Relaxation rate of a kinetically constrained spin chain

In equilibrium the sites of an infinite chain independently hold 0 or 1, with probabilities 1/4 and 3/4. Site i is redrawn at rate 1 in the surroundings 0·01, 0·11, 1·01, 1·10, 1·11 (the dot is site i), and is frozen otherwise. Bound the generator's gap Δ.

All bounds are rounded outwards (lower ones down, upper ones up). The percentage width comes from the printed bounds, as does the percentage after “at least”, which is rounded down.

Minus the generator is H = Σhᵢ, where hᵢ = g(1 − average over site i), and the rate g depends on the context, which is written with a dot for that site. A site with 11 on its right is always mobile, so that string can spread to free any site, and only constants are invariant.

On 2 free sites (in parentheses) between fixed ones, the nonzero blocks of H are
0(00,01)01 (and 2 more with this spectrum): [[3,−3], [−1,1]]/4, eigenvalues 0, 1
0(00,01,10,11)10 (and 2 more with this spectrum): [[3,0,−3,0], [0,3,0,−3], [−1,0,4,−3], [0,−1,−1,2]]/4, eigenvalues 0, 1/2, 1, 3/2
0(00,01,10,11)11 (and 1 more with this spectrum): [[6,−3,−3,0], [−1,4,0,−3], [−1,0,4,−3], [0,−1,−1,2]]/4, eigenvalues 0, 1 (×2), 2

On 3 free sites, the slowest blocks of H are
0(000,001,010,011,100,101,110,111)01: [[3,−3,0,0,0,0,0,0], [−1,4,0,0,0,−3,0,0], [0,0,3,−3,0,0,0,0], [0,0,−1,4,0,0,0,−3], [0,0,0,0,3,−3,0,0], [0,−1,0,0,−1,5,0,−3], [0,0,0,0,0,0,3,−3], [0,0,0,−1,0,−1,−1,3]]/4, characteristic polynomial x(2x − 1)(x − 1)(2x − 3)(8x² − 12x + 3)(8x² − 20x + 9), eigenvalues 0, (3 − √3)/4, 1/2, (5 − √7)/4, 1, …
1(000,001,010,011,100,101,110,111)01: [[3,−3,0,0,0,0,0,0], [−1,4,0,0,0,−3,0,0], [0,0,6,−3,0,0,−3,0], [0,0,−1,4,0,0,0,−3], [0,0,0,0,3,−3,0,0], [0,−1,0,0,−1,5,0,−3], [0,0,−1,0,0,0,4,−3], [0,0,0,−1,0,−1,−1,3]]/4, characteristic polynomial x(x − 1)²(256x⁵ − 1536x⁴ + 3392x³ − 3360x² + 1449x − 216), eigenvalues 0, 0.323, 0.566, 1 (×2), 1.23, …

A short certificate, checked exactly, is M = 0.3{h₁,h₂} + 0.35{h₂,h₃} + 0.35{h₃,h₄} + 0.65{h₁,h₃} + 0.35{h₂,h₄} + {h₁,h₄} + ΣᵢΣ_P aᵢ(P) Pᵢ ≥ 0, where h = ΣP, with one projector P for each context:
context | a₁, a₂, a₃, a₄ | 1 − Σa
0·01 | 0.1, 0.25, 0.25, 0.15 | 0.25
0·11 | 0.6, 0.2, 0.1, −0.15 | 0.25
1·01 | 0.2, 0.27, 0.2, 0.08 | 0.25
1·10 | 0.01, 0.2, 0.4, 0.14 | 0.25
1·11 | 0.15, 0, 0.5, 0.1 | 0.25
The anticommutators have total weight 1 at each distance up to 3, as in H², and farther terms commute and have products ≥ 0. So the translates of M add up to at most H² − 0.25H, and Δ ≥ 0.25.

Upper bounds. A test function Σₓe^(ikx)uₓ gives Δ ≤ f/S, its Dirichlet form over its variance, per site. Below, [w] is 1 where the string w occurs and 0 elsewhere. For u = [000000] at k = 0, f sums probability × rate × |change|² over one direction of each move that contributes: 00000(1→0)01 9/65536 × 1/4 × 4; 00000(1→0)11 27/65536 × 1/4 × 1; 10000(1→0)01 27/65536 × 1/4 × 1. S is the Fourier sum of the covariances at all distances, and both come from unrounded values. The best few distinct bounds from each length of string, with k the best multiple of π/2 or π/3 for each u:
u | mean | covariance at distance 0, 1, … | k | S | f | Δ ≤
[0] | 1/4 | 3/16 | 0 | 3/16 | 171/1024 | 57/64
[01] | 3/16 | 39/256, −9/256 | π | 57/256 | 225/1024 | 75/76
[11] | 9/16 | 63/256, 27/256 | 0 | 117/256 | 243/512 | 27/26
[000] | 1/64 | 63/4096, 15/4096, 3/4096 | 0 | 99/4096 | 45/2048 | 10/11
[101] | 9/64 | 495/4096, −81/4096, 27/4096 | π | 711/4096 | 369/2048 | 82/79
[0000] | 1/256 | 255/65536, 63/65536, 15/65536, 3/65536 | 0 | 417/65536 | 45/8192 | 120/139
[00000] | 1/1024 | 0.000976, 0.000243, 0.0000601, 0.0000143, … | 0 | 1695/1048576 | 45/32768 | 96/113
[000000] | 1/4096 | 0.000244, 0.0000610, 0.0000152, 3.76×10⁻⁶, … | 0 | 6813/16777216 | 45/131072 | 640/757
Optimizing u on 2, 3, 7, 9 sites (2, 4, 64, 256 parameters, 0.4 s) gives Δ ≤ 0.859, 0.718, 0.549, 0.524 at k = 0.

Lower bounds. Let εₘ be the least nonzero level of m consecutive terms with the worst fixed boundary. Terms more than 2 apart commute, so their products are ≥ 0, and ‖h‖ ≤ 1. Squaring the block and adding its translates, as Knabe did, then gives Δ ≥ (mεₘ − 2²)/(m − 2), which no length below makes positive. More flexibly, a semidefinite program makes Σᵢⱼhᵢhⱼ/(m − |i − j|) − γΣhᵢ/m + Y⊗1 − 1⊗Y ≥ 0 on the block, where Y acts on the excited states of m − 1 terms, within each class of strings that they connect. Over all translates Y cancels and only distant products are missing, so H² ≥ γH and Δ ≥ γ.
m | largest matrix | εₘ ≥ | that boundary | unknowns in Y | γ | seconds
3 | 8 | 0.3169 | 0…01 | 33 | fails (≈ −0.026) | 0.03
4 | 16 | 0.2442 | 0…01 | 181 | 0.401 | 0.08
5 | 32 | 0.3225 | 0…01 | 789 | 0.448 | 0.3
6 | 64 | 0.3196 | 0…01 | 3285 | 0.462 | 8
7 | 128 | 0.3225 | 0…01 | – | not run | 0.04
8 | 256 | 0.3225 | 0…01 | – | not run | 0.2

What mattered at m = 5. Each version of that inequality is limited by a worst block state (uncertified), whose products at distance 0, 1, … add up to about the best γ, in units of its energy. With Y = 0 it has 22, <1, 53, 1, 24% of its energy on successive terms, whereas Y forces equal shares.
version | % of its energy in the leading contexts | products by distance | γ
Y = 0 | 0·01: 39, 1·01: 34, 0·11: 19, 1·11: 5, the rest: 3 | 1.0000, −0.0505, −0.9768, 0.0397, 0.0129 | 0.0252
no products beyond distance 2 | 0·01: 55, 0·11: 15, 1·11: 14, 1·10: 12, the rest: 4 | 1.000, −0.136, −0.690 | 0.173
full | 0·01: 65, 0·11: 19, 1·10: 8, 1·11: 7, the rest: 1 | 1.000, −0.004, −0.719, 0.155, 0.017 | 0.448

So 0.462 ≤ Δ ≤ 0.524, a width of 12% of the upper bound. The level ε₈ ≤ 0.3226, with ≈0, ≈0, ≈0, ≈0, <1, 37, 41, 22% of its energy on successive terms (averaged over its degenerate states), lies at least 30% below Δ: the ends put it inside the bulk gap.